Is there a gap in a qubit chain with the moves 001 ↔ 010 and 011 ↔ 110 ↔ 111?

Each site of an infinite chain has the states |0⟩, |1⟩, and H = Σhᵢ, where hᵢ acts on 3 consecutive sites as P₁ + P₂ + (1/2)P₃, with orthogonal projectors on
P₁: 3|001⟩ − |010⟩
P₂: |011⟩ − |110⟩ + |111⟩
P₃: |100⟩
Bound Δ, the infimum of the positive spectrum over all finite defects and domain walls between zero-energy states.

All bounds are rounded outwards (lower ones down, upper ones up). The percentage width comes from the printed bounds, as does the percentage after “at least”, which is rounded down.

Up to period 3, the repeating pattern on which no term acts is 0.

Upper bounds. H maps a finite defect in such patterns only to other shapes and positions of it, and any positive level among these is at least Δ (z is the Bloch phase per step, tried at ±1). A search of hundreds of defects for low levels gave this example:
- …000 1 000… only hops, in steps of 1. On it 10H = 15 − 3z − 3z⁻¹. At z = 1 this is 9/10.

On 4 sites, h₁+h₂ splits the strings on which it acts into connected classes:
0001 0010 0100: [[9,−3,0], [−3,10,−3], [0,−3,6]]/10, characteristic polynomial 200x³ − 500x² + 372x − 81, eigenvalues 0.391, 0.777, 1.33
the 9 strings connected to 0011: characteristic polynomial x³(540x⁶ − 2970x⁵ + 6258x⁴ − 6333x³ + 3134x² − 673x + 41), eigenvalues 0 (×3), 0.0968, 0.401, 0.708, 1.12, …
1000: 1/2
1001 1010: [[14,−3], [−3,1]]/10, characteristic polynomial 20x² − 30x + 1, eigenvalues (15 − √205)/20, (15 + √205)/20

On 5 sites, h₁+h₂+h₃ has these classes:
00001 00010 00100 01000: [[9,−3,0,0], [−3,10,−3,0], [0,−3,15,−3], [0,0,−3,6]]/10, characteristic polynomial 400x⁴ − 1600x³ + 2208x² − 1242x + 243, eigenvalues 0.477, 0.635, 1.16, 1.73
the 23 strings connected to 00011: eigenvalues 0.00334, 0.0138, 0.0354, 0.0458, …
10000: 1/2
10001 10010 10100: [[14,−3,0], [−3,15,−3], [0,−3,6]]/10, eigenvalues 1/2, 6/5, 9/5

Lower bounds. Let εₘ be the least nonzero level of m consecutive terms with open ends. Terms more than 2 apart commute, so their products are ≥ 0, and ‖h‖ ≤ 1. Squaring the block and adding its translates, as Knabe did, then gives Δ ≥ (mεₘ − 2²)/(m − 2), which no length below makes positive. More flexibly, a semidefinite program makes Σᵢⱼhᵢhⱼ/(m − |i − j|) − γΣhᵢ/m + Y⊗1 − 1⊗Y ≥ 0 on the block, where Y acts on the excited states of m − 1 terms, within each class of strings that they connect. Over all translates Y cancels and only distant products are missing, so H² ≥ γH and Δ ≥ γ.
m | largest matrix | εₘ ≥ | in the class of | unknowns in Y | γ | seconds
3 | 23 | 0.00334 | 00011 | 31 | fails (≈ −0.73) | 0.02
4 | 53 | 0.0162 | 000011 | 293 | 0.0647 | 0.07
5 | 115 | 0.0386 | 0000011 | 1457 | 0.171 | 0.9
6 | 241 | 0.0580 | 00000011 | 6707 | 0.221 | 33

What mattered at m = 5. Each version of that inequality is limited by a worst block state (uncertified), whose products at distance 0, 1, … add up to about the best γ, in units of its energy. With Y = 0 it has 7, 28, 37, 19, 9% of its energy on successive terms, whereas Y forces equal shares.
version | % of its energy in the leading parts of h | products by distance | γ
Y = 0 | P₂: 55, P₁: 36, P₃: 9 | 0.954, −0.662, −0.655, 0.070, 0.008 | none
no products beyond distance 2 | P₃: 39, P₂: 35, P₁: 26 | 0.802, −0.424, −0.532 | none
full | P₁: 39, P₃: 34, P₂: 27 | 0.831, −0.508, −0.403, 0.213, 0.039 | 0.171

So 0.221 ≤ Δ ≤ 9/10, a width of 75% of the upper bound. The level ε₆ ≤ 0.0581, with 4, 24, 28, 11, 21, 12% of its energy on successive terms, lies at least 73% below Δ: the ends put it inside the bulk gap.